A donor in a parabolic dot and a magnetic field

The confinement has ω_x = 0.1, ω_y = 0.1 and ω_z = 0.1, and B = 1 lies along z. In effective atomic units and without spin, H = ½(p + A)² + 0.005x² + 0.005y² + 0.005z² − 1/r, with A = (−½y, ½x, 0). Enclose E, the lowest level with L_z = m = −1 and even parity under z → −z, in the 3D continuum.

Bounds, including intermediate ones, are rounded outwards (lower ones down, upper ones up), and each ε up to which W ≥ 0 is proved is rounded down. Gaps and percentages come from the printed numbers.

In this sector H = H₀ − 1/r with H₀ = ½p² + 0.13ρ² + 0.005z² − 0.5, where ρ² = x² + y². Its transverse frequency is 0.5099. Its spectrum in the sector starts at E₀ = 2·0.5099 + 0.5·0.1 − 0.5 ≈ 0.5698.

Dropping the harmonic terms leaves the Coulomb level n = 2, so E ≥ −1/8 − 0.5. By the diamagnetic inequality, 0.455(p + A)² − 1/r ≥ −0.5/0.91. The rest of H is at least 0.0781, so E ≥ −0.4714. The tangent 0.13ρ² ≥ 0.4415 − 0.375/ρ² turns |m| = 1 into 0.5 and n into 1.5, so dropping the well in z, E ≥ −0.2808. Giving 0.21p² to the attraction puts its level n = 2 at −0.125/0.42. Then H₀ − 0.21p² starts at 1.0698·√0.58 − 0.5 ≥ 0.3147. Together, E ≥ 0.0170. From above, the trial function r e^(−λr) with nℓ = 2p has ⟨H⟩ = 0.5λ² − 0.5λ − 0.5 + 0.7875/λ², and λ = 1.3 gives E ≤ 0.1610.

To prove E ≥ ε, show that H − ε has no negative eigenvalue. For a share t of the kinetic energy, write H − ε = [t(p² + λ²)/2 − 1/r] + W. The bracket is diagonal in the Sturmians, which are Coulomb functions with the common exponent λ and ⟨1/r⟩ = 1. Its entries are tλn − 1, with n = radial nodes + ℓ + 1, so only the first few are negative. If W ≥ 0, then W ≥ WP(PWP)⁻¹PW for any projector P (Aronszajn), and with P on a few Sturmians that leaves a finite matrix. For one function φ, with w = ⟨s, Wφ⟩ on each Sturmian s, the determinant changes sign, so that one negative eigenvalue is lifted, if ⟨φ, Wφ⟩ + Σw²/(tλn − 1) < 0. Sturmians left out of a table have w = 0.

Take t = 0.303, λ = 1.5 and ε = 0.052. Then H₀ − 0.1515p² starts at 1.069804·√0.697 − 0.5 ≥ 0.39314. That is at least ε + tλ²/2 = 0.392875, so W ≥ 0. For the single Sturmian φ with nℓ = 2p,
  Wφ = [2.091/r − 1.677 + 0.13ρ² + 0.005z²]φ.
The table has each operator's element between s and φ at λ = 1. By scaling, w is their sum with the weights −1.677/1.5 = −1.118, 0.13/1.5³ ≈ 0.038519 and 0.005/1.5³ ≈ 0.0014815, plus 2.091 for s = φ.
s (nℓ) | overlap | ρ² | z² | w | tλn − 1 | w²/(tλn − 1)
2p | 2 | 12 | 3 | 0.3217 | −0.091 | −1.137
3p | −1 | −18 | −9/2 | 0.4180 | 0.3635 | 0.4807
4p | 0 | 18√10/5 | 9√10/10 | 0.4427 | 0.818 | 0.2396
4f | 0 | −8√15/5 | 8√15/5 | −0.2295 | 0.818 | 0.06439
5p | 0 | −6√5/5 | −3√5/10 | −0.1044 | 1.2725 | 0.008565
5f | 0 | 2√30/5 | −2√30/5 | 0.08115 | 1.2725 | 0.005175
The last column and ⟨φ, Wφ⟩ = 0.3217 add up to −0.017 < 0. That lifts the bracket's only negative entry, so E ≥ 0.052.

A mixture φ = Σ c·s does better, at t = 0.23, λ = 1.8 and ε = 0.062. Then H₀ − 0.115p² starts at 1.06980·√0.77 − 0.5 ≥ 0.43874. That covers ε + tλ²/2 = 0.4346. With ⟨X⟩ for ⟨s, Xφ⟩ at λ = 1.8,
  w = ⟨s, Wφ⟩ = 1.386·n·c − 2.182⟨1⟩ + 0.13⟨ρ²⟩ + 0.005⟨z²⟩.
s (nℓ) | c | ⟨1⟩ | ⟨ρ²⟩ | ⟨z²⟩ | w | tλn − 1 | w²/(tλn − 1)
2p | 20 | 26.6667 | 64.3210 | 17.4084 | 5.702 | −0.172 | −189.0
3p | −8 | −24.444 | −119.39 | −33.169 | 4.386 | 0.242 | 79.49
4p | 0 | 5.84877 | 91.9370 | 27.1843 | −0.6743 | 0.656 | 0.69
4f | 1 | 2.222 | −31.90 | 47.33 | −3.215 | 0.656 | 15.76
5p | 1 | 2.7778 | −9.8430 | −5.4307 | −0.4379 | 1.07 | 0.18
5f | 0 | −0.7857 | 11.42 | −27.79 | 3.060 | 1.07 | 8.751
6p | 0 | −1.46986 | −31.9891 | −6.87476 | −0.9857 | 1.484 | 0.65
6f | 0 | 0 | 10.21 | −2.498 | 1.315 | 1.484 | 1.165
6h | 0 | 0 | −5.499 | 5.499 | −0.6874 | 1.484 | 0.32
7p | 0 | 0 | 20.80 | 5.023 | 2.729 | 1.898 | 3.924
7f | 0 | 0 | −9.210 | 7.801 | −1.158 | 1.898 | 0.71
7h | 0 | 0 | 1.587 | −1.587 | 0.1984 | 1.898 | 0.021
8p | 0 | 0 | −4.217 | −1.054 | −0.5535 | 2.312 | 0.13
8f | 0 | 0 | 2.158 | −2.158 | 0.2698 | 2.312 | 0.031
Here Σ cw = 75.30 and the last column sums to −77.18. Their total is negative, so E ≥ 0.062.

Now P takes all Sturmians with n ≤ N. The upper bound is Rayleigh–Ritz's in the same shells, with its own λ, and both are checked in interval arithmetic.
N | functions | λ | t | lower | upper | gap/binding | seconds, given λ
2 | 1 | 1.4 | 0.33 | 0.052 | 0.161 | 0.22 | 0.02
3 | 2 | 1.9 | 0.215 | 0.0590 | 0.110 | 0.10 | 0.02
4 | 4 | 1.5 | 0.296 | 0.0644 | 0.0782 | 0.028 | 0.02
6 | 9 | 1.5 | 0.2946 | 0.0669 | 0.0697 | 0.0056 | 0.03
8 | 16 | 2.5 | 0.1363 | 0.06820 | 0.06858 | 7.6e-4 | 0.03
11 | 30 | 2.5 | 0.1362 | 0.0683883 | 0.0684053 | 3.4e-5 | 0.04
15 | 56 | 2 | 0.1955 | 0.06839668 | 0.06839705 | 7.4e-7 | 0.07
With E₀ ≈ 0.569803903, the binding energy obeys 0.50140685 ≤ E₀ − E ≤ 0.50140723, and relative gaps use its lower end. The earlier lower bounds fall short of the best upper one by 138% (free atom), 108% (diamagnetic inequality), 70% (tangent), 10% (shared kinetic energy), 3.3% (one-function projection) and 1.3% (mixture).

Keeping only the lowest angular momenta, at N = 11 and the same λ, with t searched afresh:
max ℓ | its weight in ψ at N = 15 (uncertified) | lower | upper
1 | 0.9561 | 0.0619 | 0.097
3 | 0.0409 | 0.06790 | 0.0715
5 | 0.0027 | 0.068331 | 0.06876
7 | 2.2e-4 | 0.068382 | 0.068442

At N = 11 and λ = 2.5, a small t leaves more Sturmians with tλn < 1, and a large t makes W ≥ 0 fail sooner:
t | 1/(tλ) | W ≥ 0 is proved up to ε = | lower
0.01 | 40.0 | 0.5331 | none found
0.03 | 13.3 | 0.4598 | none found
0.07 | 5.71 | 0.3129 | 0.06829
0.1362 | 2.94 | 0.0686 | 0.0683883
0.27 | 1.48 | −0.4298 | −0.430

The best Ritz function's moments (uncertified), with the first trial's in brackets, are ⟨1/r⟩ ≈ 0.568 (0.650), ⟨ρ²⟩ ≈ 3.22 (3.55) and ⟨z²⟩ ≈ 1.65 (0.888).

Other levels, bounded the same way:
sector | level | lower | upper | level − E ≥ | ≤
m = 0, even in z | 1 | −0.32220 | −0.32219 | −0.39060 | −0.39058
m = 0, odd in z | 1 | 0.28511 | 0.28512 | 0.21671 | 0.21673
m = −1, odd in z | 1 | 0.36089 | 0.36090 | 0.29249 | 0.29251

Varying B:
B | E₀ | binding at least | at most
0.35 | 0.2781 | 0.35950 | 0.35951
0.7 | 0.4280 | 0.44347 | 0.44348
1 | 0.5698 | 0.50140 | 0.50141
1.4 | 0.7642 | 0.56557 | 0.56563